A two-dimensional exciton moving across a magnetic field

An electron and a hole with mass ratio m_h/m_e = 1 have pseudomomentum K = 2 across a field B = 4, which puts their guiding centres K/B = 0.5 apart. In units with reduced mass and Coulomb coupling 1, their relative motion has H = ½p² + 2(x − 0.5)² + 2y² − 1/r. Enclose E, the lowest level with odd parity under y → −y, in the 2D continuum.

Bounds, including intermediate ones, are rounded outwards (lower ones down, upper ones up). Gaps and percentages come from the printed numbers.

Expanded, H = H₀ − 1/r with H₀ = ½p² + 2r² − 2x + 0.5. Its normal modes have Ω = 2 along x; Ω = 2 along y, with one quantum of 2 for the odd parity. So its spectrum in the sector starts at E₀ = 4.

Dropping the harmonic terms leaves the Coulomb level n = 3/2, so E ≥ −2/9. Giving 0.15p² to the attraction puts its level n = 3/2 at −(2/9)/0.3. Then H₀ − 0.15p² starts at 4·√0.7 ≥ 3.346. Together, E ≥ 2.605. From above, the trial function r e^(−λr) with n, abs(m) = 3/2, 1 has ⟨H⟩ = 0.5λ² − (2/3)λ + 0.5 + 10/λ², and λ = 2.3 gives E ≤ 3.503.

To prove E ≥ ε, show that H − ε has no negative eigenvalue. For a share t of the kinetic energy, write H − ε = [t(p² + λ²)/2 − 1/r] + W. The bracket is diagonal in the Sturmians, which are Coulomb functions with the common exponent λ and ⟨1/r⟩ = 1. Its entries are tλn − 1, with n = radial nodes + |m| + ½, so only the first few are negative. If W ≥ 0, then W ≥ WP(PWP)⁻¹PW for any projector P (Aronszajn), and with P on a few Sturmians that leaves a finite matrix. For one function φ, with w = ⟨s, Wφ⟩ on each Sturmian s, the determinant changes sign, so that one negative eigenvalue is lifted, if ⟨φ, Wφ⟩ + Σw²/(tλn − 1) < 0. Sturmians left out of a table have w = 0.

Take t = 0.187, λ = 3 and ε = 2.758. Then H₀ − 0.0935p² starts at 4·√0.813 ≥ 3.6066. That is at least ε + tλ²/2 = 3.5995, so W ≥ 0. For the single Sturmian φ with n, abs(m) = 3/2, 1,
  Wφ = [3.6585/r − 6.758 + 2r² − 2x]φ.
The table has each operator's element between s and φ at λ = 1. By scaling, w is their sum with the weights −6.758/3 ≈ −2.2527, 2/3³ ≈ 0.074074 and −2/3² ≈ −0.22222, plus 3.6585 for s = φ.
s (n, abs(m)) | overlap | r² | x | w | tλn − 1 | w²/(tλn − 1)
3/2, 1 | 3/2 | 15/2 | 0 | 0.8350 | −0.1585 | −4.399
5/2, 1 | −√3/2 | −15√3/2 | 0 | 0.9886 | 0.4025 | 2.428
5/2, 2 | 0 | 0 | 5√3/4 | −0.4811 | 0.4025 | 0.5750
7/2, 1 | 0 | 15√6/4 | 0 | 0.6804 | 0.9635 | 0.4805
7/2, 2 | 0 | 0 | −√15/4 | 0.2152 | 0.9635 | 0.04807
9/2, 1 | 0 | −3√10/4 | 0 | −0.1757 | 1.5245 | 0.02025
The last column and ⟨φ, Wφ⟩ = 0.8350 add up to −0.012 < 0. That lifts the bracket's only negative entry, so E ≥ 2.758.

A mixture φ = Σ c·s does better, at t = 0.18, λ = 3 and ε = 2.78. Then H₀ − 0.09p² starts at 4·√0.82 ≥ 3.6221. That covers ε + tλ²/2 = 3.59. With ⟨X⟩ for ⟨s, Xφ⟩ at λ = 3,
  w = ⟨s, Wφ⟩ = 2.46·n·c − 6.78⟨1⟩ + 2⟨r²⟩ − 2⟨x⟩.
s (n, abs(m)) | c | ⟨1⟩ | ⟨r²⟩ | ⟨x⟩ | w | tλn − 1 | w²/(tλn − 1)
3/2, 1 | 15 | 8.366 | 5.270 | 0.4811 | 8.206 | −0.19 | −354.4
5/2, 1 | −3 | −6.3587 | −9.6158 | −0.83333 | 7.097 | 0.35 | 143.9
5/2, 2 | 2 | 1.6667 | 1.9444 | 4.5638 | −4.239 | 0.35 | 51.34
7/2, 1 | −1 | 0.2475 | 6.518 | 0.5893 | 1.569 | 0.89 | 2.766
7/2, 2 | 0 | −0.7454 | −2.609 | −2.368 | 4.572 | 0.89 | 23.49
7/2, 3 | 0 | 0 | 0 | 1.065 | −2.130 | 0.89 | 5.098
9/2, 1 | 0 | 0.6455 | −0.2093 | −0.1521 | −4.491 | 1.43 | 14.10
9/2, 2 | 0 | 0 | 1.506 | −0.3434 | 3.699 | 1.43 | 9.568
9/2, 3 | 0 | 0 | 0 | −0.4025 | 0.8050 | 1.43 | 0.45
11/2, 1 | 0 | 0 | −1.626 | 0 | −3.252 | 1.97 | 5.368
11/2, 2 | 0 | 0 | −0.3287 | 0.3486 | −1.355 | 1.97 | 0.9320
13/2, 1 | 0 | 0 | 0.5197 | 0 | 1.039 | 2.51 | 0.43
Here Σ cw = 91.75 and the last column sums to −96.96. Their total is negative, so E ≥ 2.78.

Now P takes all Sturmians with n ≤ N. The upper bound is Rayleigh–Ritz's in the same shells, with its own λ, and both are checked in interval arithmetic.
N | functions | λ | t | lower | upper | gap/binding | seconds, given λ
3/2 | 1 | 2.8 | 0.204 | 2.769 | 3.51 | 0.62 | 0.02
5/2 | 3 | 4 | 0.1203 | 2.787 | 3.01 | 0.19 | 0.02
7/2 | 6 | 4.5 | 0.0985 | 2.8004 | 2.868 | 0.057 | 0.02
11/2 | 15 | 4.5 | 0.09791 | 2.80779 | 2.8123 | 0.0038 | 0.02
15/2 | 28 | 4.5 | 0.09787 | 2.808250 | 2.80855 | 2.5e-4 | 0.03
21/2 | 55 | 4.5 | 0.09787 | 2.8082872 | 2.8082929 | 4.8e-6 | 0.05
29/2 | 105 | 6 | 0.05949 | 2.80828964 | 2.80828979 | 1.3e-7 | 0.09
The binding energy obeys 1.19171021 ≤ E₀ − E ≤ 1.19171036, and relative gaps use its lower end. The earlier lower bounds fall short of the best upper one by 254% (free atom), 17% (shared kinetic energy), 4.2% (one-function projection) and 2.4% (mixture).

Keeping only the lowest angular momenta, at N = 15/2 and the same λ, with t searched afresh:
max abs(m) | its weight in ψ at N = 29/2 (uncertified) | lower | upper
1 | 0.85366 | 2.762 | 3.18
2 | 0.13651 | 2.8071 | 2.848
3 | 0.00940 | 2.80820 | 2.8111
4 | 4.1e-4 | 2.808215 | 2.80865
5 | 1.3e-5 | 2.808245 | 2.80855

The best Ritz function's moments (uncertified), with the first trial's in brackets, are ⟨1/r⟩ ≈ 1.28 (1.53), ⟨x²⟩ ≈ 0.369 (0.236), ⟨y²⟩ ≈ 0.650 (0.709) and ⟨x⟩ ≈ 0.377 (0).

Varying K/B, which leaves E₀ the same:
K/B | binding at least | at most
0.05 | 1.3233 | 1.3234
0.3 | 1.2746 | 1.2747
0.5 | 1.1917 | 1.1918
0.65 | 1.1110 | 1.1111

The sector's lowest level of H + gx is concave in g, and its slope is the mean ⟨x⟩. So the chords between lower bounds at ±g and E ≤ 2.80828979 enclose that mean.
g | lower at g | lower at −g | mean ≥ | ≤
0.6 | 2.99786882 | 2.54397828 | 0.31 | 0.45
0.06 | 2.83051481 | 2.78531814 | 0.370 | 0.383
0.006 | 2.81054564 | 2.80602617 | 0.3759 | 0.3773
The exciton's velocity is dE/dK = 1·(0.5 − ⟨x⟩), so 0.1227 ≤ dE/dK ≤ 0.1241, against 0.5 without the field.